Enclosing the natural occupation numbers of 1,2,4-triazine

1,2,4-Triazine, C₃H₃N₃, is the planar ring N–N–CH–N–CH–CH, numbered 1 to 6 in that order. The ring atoms lie on a circle in the yz plane, with z pointing from its centre to N1 and numbers increasing from +z towards +y, and outside bonds are radial. It has N1–N2 = 1.33, N2–C3 = 1.33, C3–N4 = 1.33, N4–C5 = 1.32, C5–C6 = 1.41, C6–N1 = 1.33 and C–H = 1.09 Å. Ĥ is the Coulomb Hamiltonian of 6 π electrons (36 more are frozen) in 6 orbitals: π₁² π₂² π₃² of Hartree–Fock (RHF) in cc-pVDZ, and the 3 virtual π combinations closest to the STO-3G space. Its rounded integrals define a finite-basis problem, not the continuum one. Energies are in mEh, with totals counted from E(RHF) = −278.658 Eh. The Fock levels are π₁ −606 (21% on N2), π₂ −452 (38% on N4), π₃ −399 (33% on C6), π₄ 153 (30% on N1), π₅ 187 (37% on C3) and π₆ 401 (20% on C5). Percentages are uncertified weights of orbitals on atoms and, below, of vectors in excitations i → a of the RHF determinant (only the largest are listed).

ψ is the lowest of 175 ¹A′ states (in Cs), and n₁ ≥ … ≥ n₆ are the eigenvalues of its spin-summed one-electron density matrix. Given sharp floors L under its energy and β under the next level, bound them from the energies E and occupations of trial states φ: configuration interaction truncated by excitation rank. Bounds are rounded outwards. Widths are taken from the printed bounds; other table entries, intermediate steps and diagnostics use unrounded values.

As an exception, sums of occupations come from their rounded bounds. The margin (±) from Weyl's inequality is rounded up.

The second ¹A′ level (47% π₃ → π₄), rounded down, is β = 156. A verified Cholesky factorization of Ĥ − β plus a rank-one term proves that only ψ lies below it (this step needs the whole matrix, and is not timed below). A converged Temple bound gives L ≈ −81.7974. By Eckart, the angle between φ and ψ has sin²θ ≤ (E − L)/(β − L). Half of any orbital's occupation is a probability, sin²α, and no measurement separates two states by more than their angle, so α moves by at most θ. By min–max this holds for each n_k.

CISD lies 5.6130 above L, so θ ≤ arcsin √(5.6130/237.797) ≈ 0.1543. Its n₄ = 0.0842 has α = 0.2067, so ψ's lies between 2 sin²(0.2067 − θ) and 2 sin²(0.2067 + θ), in [0.005, 0.250]. Its n₃ = 1.9212 has α = 1.3710, so ψ's lies between 2 sin²(1.3710 − θ) and 2 sin²(1.3710 + θ), in [1.759, 1.996]. Weyl's inequality with the trace distance gives only n₄ = 0.0842 ± 0.308, which does not even prove it positive. The last column divides by the uncertified true n₄ = 0.102.
φ | dimension | ms to find φ | E − L | θ ≤ | true θ (uncertified) | n₃ of φ | of ψ | n₄ of φ | of ψ | width/n₄
RHF | 1 | <0.1 | 81.8 | 0.627 | 0.34 | 2 | [1.312, 2] | 0 | [0, 0.688] | 6.7
CISD | 55 | 0.3 | 5.61 | 0.155 | 0.069 | 1.9212 | [1.759, 1.996] | 0.0842 | [0.005, 0.250] | 2.4
CISDT | 120 | 1 | 4.39 | 0.137 | 0.058 | 1.9171 | [1.775, 1.991] | 0.0882 | [0.011, 0.233] | 2.2
CISDTQ | 165 | 1 | 0.0558 | 0.0154 | 0.0048 | 1.9041 | [1.890, 1.917] | 0.1015 | [0.088, 0.116] | 0.27
CISDTQ5 | 174 | 1 | 0.0511 | 0.0147 | 0.0045 | 1.9041 | [1.891, 1.917] | 0.1016 | [0.089, 0.115] | 0.25

With CISDTQ5's θ ≤ 0.0147:
occupation | φ's natural orbital | in φ | α | in ψ
n₁ | 98% π₁ | 1.9586 | 1.4265 | [1.949, 1.967]
n₂ | 91% π₃ | 1.9120 | 1.3595 | [1.899, 1.924]
n₃ | 90% π₂ | 1.9041 | 1.3500 | [1.891, 1.917]
n₄ | 100% π₄ | 0.1016 | 0.2273 | [0.089, 0.115]
n₅ | 100% π₅ | 0.0850 | 0.2076 | [0.073, 0.098]
n₆ | 99% π₆ | 0.0387 | 0.1396 | [0.031, 0.048]

The weak occupations, from n₄ on, add up to [0.193, 0.261], while 6 less the others gives [0.192, 0.261]. Between 0.02 and 1.98, a common rule for choosing active orbitals, lie n₁ to n₆, and provably no others. Lowering L by 0.1 would widen n₄ to [0.080, 0.125], by 1 to [0.051, 0.168] and by 10 to [0.001, 0.348].